The order of the low levels of LiHeH₂⁵⁺ (regular tetrahedron, R = 1.25 bohr)

Two electrons move in the continuum around fixed nuclei: Li, He, H(1) and H(2) form a regular tetrahedron of edge R, where R = 1.25. In atomic units Ĥ = h₁ + h₂ + 1/r₁₂, with h = −∇²/2 − 3/r_Li − 2/r_He − 1/r_H(1) − 1/r_H(2). Energies omit the nuclear repulsion, 1/1.25 + 2·2/1.25 + 2·3/1.25 + 6/1.25 = 13.6. The point group is Cs, with Li at (−0.33, 0.50, 0), He at (−0.15, −0.74, 0), H(1) at (0.64, 0, 0.63) and H(2) at (0.64, 0, −0.63). Levels are numbered 1¹A′, 2¹A′, … in each sector. How much of their order can be proved?

Bounds are rounded outwards (lower ones down, upper ones up). Gaps come from the printed numbers.

The states of h below −1.19 are counted by the eigenvalues above 1 of its Birman–Schwinger kernel. Expanding that in 2024 Sturmians, with a bound on the rest, shows that eigenvalue number 30 is at most 0.952, so there are only 29: 19×a′ + 10×a″. Gaussian orbitals |i⟩ approximate those, and 5×a′ + 2×a″ more allow for correlation. Bounds on their residuals prove h ≥ Σ eᵢ|i⟩⟨i| − 1.19(1 − P), where P projects on all 36. These are the main ones used below, with their radius about the centre of charge, their mean inverse distance from each kind of centre (which shows where they sit) and their e:

orbital | √⟨r²⟩ | ⟨1/r_Li⟩ | ⟨1/r_He⟩ | ⟨1/r_H(1)⟩ | e
1a′ | 0.753 | 2.78 | 0.96 | 0.87 | −7.869
2a′ | 0.966 | 1.25 | 1.95 | 0.89 | −5.695
3a′ | 1.15 | 0.92 | 1.00 | 1.14 | −4.427
1a″ | 1.21 | 0.92 | 0.82 | 1.03 | −4.149
4a′ | 1.7 | 0.89 | 0.63 | 0.59 | −3.169
5a′ | 1.5 | 0.90 | 0.94 | 0.67 | −2.926

Without repulsion a configuration has its bare energy, the sum of its e. A state with an electron outside P is only known to lie above −7.869 − 1.19 = −9.059, a ceiling on every bound from these orbitals. Bazley's projection restores part of the repulsion: by Cauchy–Schwarz, 1/r₁₂ is at least the operator that is (Q r₁₂ Q)⁻¹ on a set Q of configurations and 0 elsewhere, so that replacement lowers every level. Here Q holds all 1296 products, and the true Ĥ in the same space gives upper bounds (36 s). Each gap is relative to the level's distance below the one-electron ion at −7.864.

level | leading configuration (uncertified) | its bare energy | lower | upper | gap
1¹A′ | (1a′)² 94% | −7.869 − 7.869 = −15.738 | −14.287 | −14.165 | 1.9%
1³A′ | 1a′ 2a′ over 99% | −7.869 − 5.695 = −13.564 | −12.762 | −12.738 | 0.49%
2¹A′ | 1a′ 2a′ 92% | −7.869 − 5.695 = −13.564 | −12.417 | −12.303 | 2.6%
2³A′ | 1a′ 3a′ 99% | −7.869 − 4.427 = −12.296 | −11.525 | −11.491 | 0.94%
3¹A′ | 1a′ 3a′ 96% | −7.869 − 4.427 = −12.296 | −11.416 | −11.342 | 2.1%
1³A″ | 1a′ 1a″ 98% | −7.869 − 4.149 = −12.018 | −11.249 | −11.213 | 1.1%
1¹A″ | 1a′ 1a″ 96% | −7.869 − 4.149 = −12.018 | −11.153 | −11.081 | 2.2%
3³A′ | 1a′ 4a′ 97% | −7.869 − 3.169 = −11.038 | −10.379 | −10.355 | 0.96%
4¹A′ | 1a′ 4a′ 48% | −7.869 − 3.169 = −11.038 | −10.341 | −10.283 | 2.4%
5¹A′ | 1a′ 4a′ 44% | −7.869 − 3.169 = −11.038 | −10.295 | −10.219 | 3.2%
4³A′ | 1a′ 5a′ 79% | −7.869 − 2.926 = −10.795 | −10.104 | −10.069 | 1.6%

The same calculation puts every other level at −10.018 or above, so exactly 6·1 + 5·3 = 21 states lie lower, counting each level's spin and spatial degeneracy. The proved order is 1¹A′ < 1³A′ < 2¹A′ < 2³A′ < 3¹A′ < 1³A″ < 1¹A″ < 3³A′ < {4¹A′, 5¹A′} < 4³A′, with overlapping enclosures in braces.

Separate Temple–Lehmann bounds with correlated Gaussians narrow 1¹A′ to [−14.1751892, −14.1751036], 1³A′ to [−12.739798, −12.739609] and 1³A″ to [−11.218186, −11.217709].

Where one configuration makes up at least half of both a triplet and a singlet of the same symmetry, the best of these enclosures test Hund's rule. The means are those of the pure configuration in each spin:

configuration | levels | ⟨r₁₂⟩ | ⟨1/r₁₂⟩ | singlet − triplet | lower level
1a′ 2a′ | 1³A′, 2¹A′ | 1.35, 1.10 | 0.833, 1.28 | [0.322609, 0.436798] | triplet
1a′ 3a′ | 2³A′, 3¹A′ | 1.40, 1.26 | 0.821, 1.01 | [0.075, 0.183] | triplet
1a′ 1a″ | 1³A″, 1¹A″ | 1.40, 1.26 | 0.825, 1.00 | [0.064709, 0.137186] | triplet